Ground-space overlaps and the gap of a 5-state chain with a matrix-product ground state

On an infinite chain with the states |0⟩, |1⟩, |2⟩, |3⟩, |4⟩, Ω has amplitudes ⋯A(s₁)A(s₂)⋯, where
A(0) = [[1,0,0], [0,−1,0], [0,0,2]]
A(1) = [[0,1,0], [0,0,−1], [2,0,0]]
A(2) = [[0,1,0], [0,0,1], [0,0,0]]
A(3) = [[0,0,1], [2,0,0], [0,−1,0]]
A(4) = [[0,1,0], [0,0,−2], [−2,0,0]]
In H = Σhᵢ, each h projects 2 adjacent sites on the kernel of their density matrix in Ω. Bound the bulk gap Δ.

All bounds are rounded outwards (lower ones down, upper ones up). Percentages come from the printed bounds.

The entries of A(s₁)A(s₂) give the 2-site states that occur in Ω:
(1,1): |00⟩ + 2|13⟩ + 2|23⟩ + 2|31⟩ − 2|34⟩ + 2|43⟩
(1,2): |01⟩ + |02⟩ + |04⟩ − |10⟩ − |20⟩ − |33⟩ − |40⟩
(1,3): |03⟩ − |11⟩ + |12⟩ − 2|14⟩ − |21⟩ + |22⟩ − 2|24⟩ + 2|30⟩ − |41⟩ + |42⟩ − 2|44⟩
(2,1): −2|03⟩ − 2|11⟩ + 2|14⟩ + 2|21⟩ − 2|24⟩ + 2|30⟩ − 4|41⟩ + 4|44⟩
(2,2): |00⟩ + |13⟩ − |23⟩ + 2|31⟩ + 2|32⟩ + 2|34⟩ + 2|43⟩
(2,3): |01⟩ − |02⟩ + 2|04⟩ − 2|10⟩ + 2|20⟩ + 2|33⟩ − 4|40⟩
(3,1): 4|01⟩ − 4|04⟩ + 2|10⟩ − 2|33⟩ − 2|40⟩
(3,2): −2|03⟩ + 2|11⟩ + 2|12⟩ + 2|14⟩ + |30⟩ − 2|41⟩ − 2|42⟩ − 2|44⟩
(3,3): 4|00⟩ + 2|13⟩ + |31⟩ − |32⟩ + 2|34⟩ − 2|43⟩
They span 9 of 25 dimensions. Products of length 2 span all 3×3 matrices and 3 sites have exactly 9 zero-energy states. So on any longer stretch those differ only by their end indices, and Ω is the infinite chain's only one.

Lower bounds. Let εₘ be the least nonzero level of m consecutive terms with open ends. Terms more than 1 apart commute, so their products are ≥ 0, and ‖h‖ ≤ 1. Squaring the block and adding its translates, as Knabe did, then gives Δ ≥ (mεₘ − 1)/(m − 1), which no length below makes positive. A semidefinite program also finds a γ for which H² − γH splits into positive m-term pieces and positive distant products, so Δ ≥ γ.
m | largest matrix | εₘ ≥ | unknowns in the program | γ | seconds
2 | 47 | 0.1316 | 56 | fails (≈ −0.33) | 0.07
3 | 219 | 0.1662 | 2322 | 0.160 | 6

The transfer map E(X) = ΣA(s)XA(s)ᵀ is [[1,3,1], [4,1,6], [8,1,4]] on X₁₁,X₂₂,X₃₃ and [[−1,−2,2], [−2,−2,2], [0,−1,2]] on X₁₂,X₂₃,X₃₁ (likewise transposed). From (x − 9)(x² + 3x + 10)(x³ + x² − 6x + 2)² = 0 its top eigenvalue is λ = 9, with left eigenvector L = diag(17, 8, 13) and right R = diag(1, 2, 2). The next in modulus is 3.162e^(±0.66πi), so the correlation length is 0.956.

Inner products of n-site ground states are entries of Eⁿ, here block by block:
E²: [[21,7,23], [56,19,34], [44,29,30]]; [[5,4,−2], [6,6,−4], [2,0,2]]
E³: [[233,93,155], [404,221,306], [400,191,338]]; [[−13,−16,14], [−18,−20,16], [−2,−6,8]]
They fix δ = ‖G_XY G_YZ − G_XYZ‖, where G projects on the zero-energy states of adjacent stretches X, Y, Z. Following Fannes, Nachtergaele and Werner, cover the chain by blocks XY of m terms, s = |X| = |Z| sites apart. Each is at least εₘ(1 − G), and those projectors add up to an operator with gap at least 1 − 2δ. Averaging over the s placements gives Δ ≥ (s/m)εₘ(1 − 2δ):
2+1+2 sites: δ ≤ 0.614, no bound
2+2+2 sites: δ ≤ 0.215, Δ ≥ (2/3)·0.1662·0.57 ≥ 0.0631
Nachtergaele's martingale method instead sorts an excitation by the leftmost site Z at which it leaves the ground space. If YZ has n sites and m terms, X is infinite and δ√n < 1, then Δ ≥ εₘ(1 − δ√n)²/m:
∞+2+1 sites: δ ≤ 0.229, δ√3 ≤ 0.397, Δ ≥ 0.1316·0.603²/2 ≥ 0.0239
∞+3+1 sites: δ ≤ 0.0676, δ√4 ≤ 0.136, Δ ≥ 0.1662·0.864²/3 ≥ 0.0413

One site has density matrix [[137,0,0,0,0], [0,102,18,0,14], [0,18,50,0,2], [0,0,0,92,0], [0,14,2,0,150]]/531. A single mode Σₓe^(ikx)(Oₓ − ⟨O⟩)Ω is orthogonal to Ω, so Δ is at most its energy f/S, where f and S are the Fourier sums over all x of ⟨O₀†HOₓ⟩ and of the connected Cₓ = ⟨O₀†Oₓ⟩. Cₓ and S come from unrounded values. The 9 best distinct bounds from the |s⟩⟨t|, with k the best multiple of π/2 or π/3 for each O:
O | ⟨O⟩ | C₀, C₁, C₂ | f | k | S | Δ ≤
|0⟩⟨0| | 137/531 | 0.191, 0.0274, 0.000184 | 0.2356 + 0.005855 cos k | 0 | 0.2418 | 0.999
|0⟩⟨1| | 0 | 34/177, 38/4779, 0.0182 | 0.2155 + 0.03317 cos k | π | 0.2214 | 0.824
|0⟩⟨3| | 0 | 92/531, −16/4779, 70/43011 | 0.193 + 0.00838 cos k | π | 0.185 | 0.998
|0⟩⟨4| | 0 | 50/177, −58/4779, 0.00665 | 0.301 + 0.0139 cos k | π | 697/2124 | 0.875
|3⟩⟨4| | 0 | 50/177, −4/177, 0.00958 | 0.326 − 0.00906 cos k | π | 0.356 | 0.942
|4⟩⟨0| | 0 | 137/531, −58/4779, 0.00665 | 0.2182 + 0.01119 cos k | π | 215/708 | 0.682
|4⟩⟨1| | 14/531 | 0.191, −0.0216, −0.0160 | 0.1816 + 0.004663 cos k | 2π/3 | 0.2473 | 0.725
|4⟩⟨2| | 2/531 | 0.0941, −0.0142, −0.00290 | 0.09425 − 0.006045 cos k | 2π/3 | 0.1177 | 0.827
|4⟩⟨3| | 0 | 92/531, −4/177, 0.00958 | 0.161 − 0.0133 cos k | π | 0.247 | 0.706
Optimizing a plane wave of one tensor that replaces the A's on 1, 2, 3 sites (36, 180, 900 parameters, 6 s) gives Δ ≤ 0.232, 0.209, 0.206 at k = π.

So 0.160 ≤ Δ ≤ 0.206, a width of 22% of the upper bound. Overlapping blocks reach 31% of the upper bound, and the martingale method 20%.